Coupled CH₃ tops in trans-2,3-dimethyloxirane

In trans-2,3-dimethyloxirane (SMILES C[C@@H]1O[C@H]1C), top 1 is a CH₃ on C and top 2 a CH₃ on C. Let φᵢ be top i's angle from the potential's minimum, right-handed about the bond that points out to it. With pᵢ = −i∂/∂φᵢ, yᵢ = 1 − cos 3φᵢ and sᵢ = sin 3φᵢ, the model on the torus is, in cm⁻¹,

H = 5.66p₁² + 5.66p₂² − 0.8p₁p₂ + 442y₁ + 442y₂ − 3s₁s₂.

The potential was fitted to MP2/def2-TZVP energies of relaxed structures (rms error 9 cm⁻¹), and the kinetic terms come from the moments of inertia; the rounded numbers define H. Each pᵢ is conserved modulo 3. Let E(σ₁,σ₂) be the lowest level with pᵢ ≡ σᵢ, and bound E(0,0), E(1,0), E(1,1) and E(1,−1) well enough to order them. All claims are about this model, not about experiment.

Bounds, including derived ones and the separated tops' levels, are rounded outwards (lower ones down, upper ones up), unless marked ≈. The percentage comes from the printed numbers.

First separate the tops, using −0.8p₁p₂ ≥ −0.4(p₁² + p₂²) and −3s₁s₂ ≥ −1.5(s₁² + s₂²). Then H ≥ h₁ + h₂, with h₁ = 5.26p₁² + 442y₁ − 1.5s₁² and h₂ the same for top 2. Plane waves with a bounded tail give their two lowest levels from below: h₁ has 98.94 and 290.389 for σ = 0, and 98.94 and 290.385 for σ = ±1. The sum of the two tops' lowest levels bounds a sector's lowest level. The smaller sum with one top excited, β, bounds its next level.

sector | separable bound | β
(0,0) | 197.88 | 389.329
(1,0) | 197.88 | 389.325
(1,1) | 197.88 | 389.325
(1,−1) | 197.88 | 389.325

Against the upper bound E(0,0) ≤ 205.522148 found below, this is 7.64 too low (3.7% of E(0,0), in 300 ms), whereas the product state closest to the last Ritz vector below gives E(0,0) ≤ 205.63, 0.11 higher. Switching on one coupling at a time (uncertified), −0.8p₁p₂ moves the level by −0.12 and leaves a slack of 7.0; −3s₁s₂ moves the level by −0.00089 and leaves a slack of 0.60.

In waves with pᵢ = σᵢ + 3kᵢ, the diagonal is the kinetic energy plus 884, and the elements for a step in (p₁, p₂) are −221 for ±(3, 0), −221 for ±(0, 3), 0.75 for ±(3, 3) and −0.75 for ±(3, −3). Keep |kᵢ| ≤ M. The Ritz vector's mean and variance, evaluated exactly, go into Temple's inequality with β. In the table it first beats the separable bound at M = 3, where it is 206.249 − 765.90/(389.329 − 206.249) ≈ 202.07 for E(0,0). Differences between sectors are taken before the levels' bounds are rounded.

M | E(0,0) | E(1,0) − E(0,0) | E(1,1) − E(1,−1) | time
1 | [−243, 308] | [−579, 555] | [−616, 623] | 6 ms
2 | [170, 218] | [−49, 49] | [−54, 54] | 10 ms
3 | [202.0, 206.3] | [−4.8, 4.4] | [−6, 6] | 30 ms
4 | [205.36, 205.55] | [−0.23, 0.19] | [−0.30, 0.30] | 40 ms
5 | [205.5189, 205.5225] | [−0.0051, 0.0038] | [−0.008, 0.008] | 60 ms
6 | [205.522112, 205.522150] | [0.00004, 0.00015] | [−10×10⁻⁵, 10×10⁻⁵] | 80 ms
7 | [205.522146, 205.522148] | [0.00010969, 0.00011038] | [−7×10⁻⁷, 7×10⁻⁷] | 100 ms
8 | [205.522147, 205.522148] | [0.00011012, 0.00011014] | [−3.3×10⁻⁹, 2.8×10⁻⁹] | 200 ms
9 | [205.522147, 205.522148] | [0.00011013, 0.00011014] | [−2.58×10⁻¹⁰, −2.40×10⁻¹⁰] | 200 ms
10 | [205.522147, 205.522148] | [0.00011013, 0.00011014] | [−2.4871×10⁻¹⁰, −2.4867×10⁻¹⁰] | 400 ms

The sign of E(1,0) − E(0,0) is fixed at M = 6 and the sign of E(1,1) − E(1,−1) is fixed at M = 9. The last row's bounds also put E(1,1) − E(1,0) in [0.00011013, 0.00011014], so the order in trans-2,3-dimethyloxirane is E(0,0) < E(1,0) < E(1,1) < E(1,−1). The splitting E(1,0) − E(0,0) is 3.3016 to 3.3020 MHz. For independent tops the splittings would add; here the mean of E(1,±1) departs from that by an amount in [−1.35×10⁻¹⁰, −1.33×10⁻¹⁰]. Alone, and uncertified, −0.8p₁p₂ would make E(1,1) − E(1,−1) equal to −2.5×10⁻¹⁰, and −3s₁s₂ to 1.4×10⁻¹⁶.

Gaps and ratios use the printed bounds unless stated. Intermediate decimals and uncertified values are each rounded from full precision. The conclusions use the row M = 10.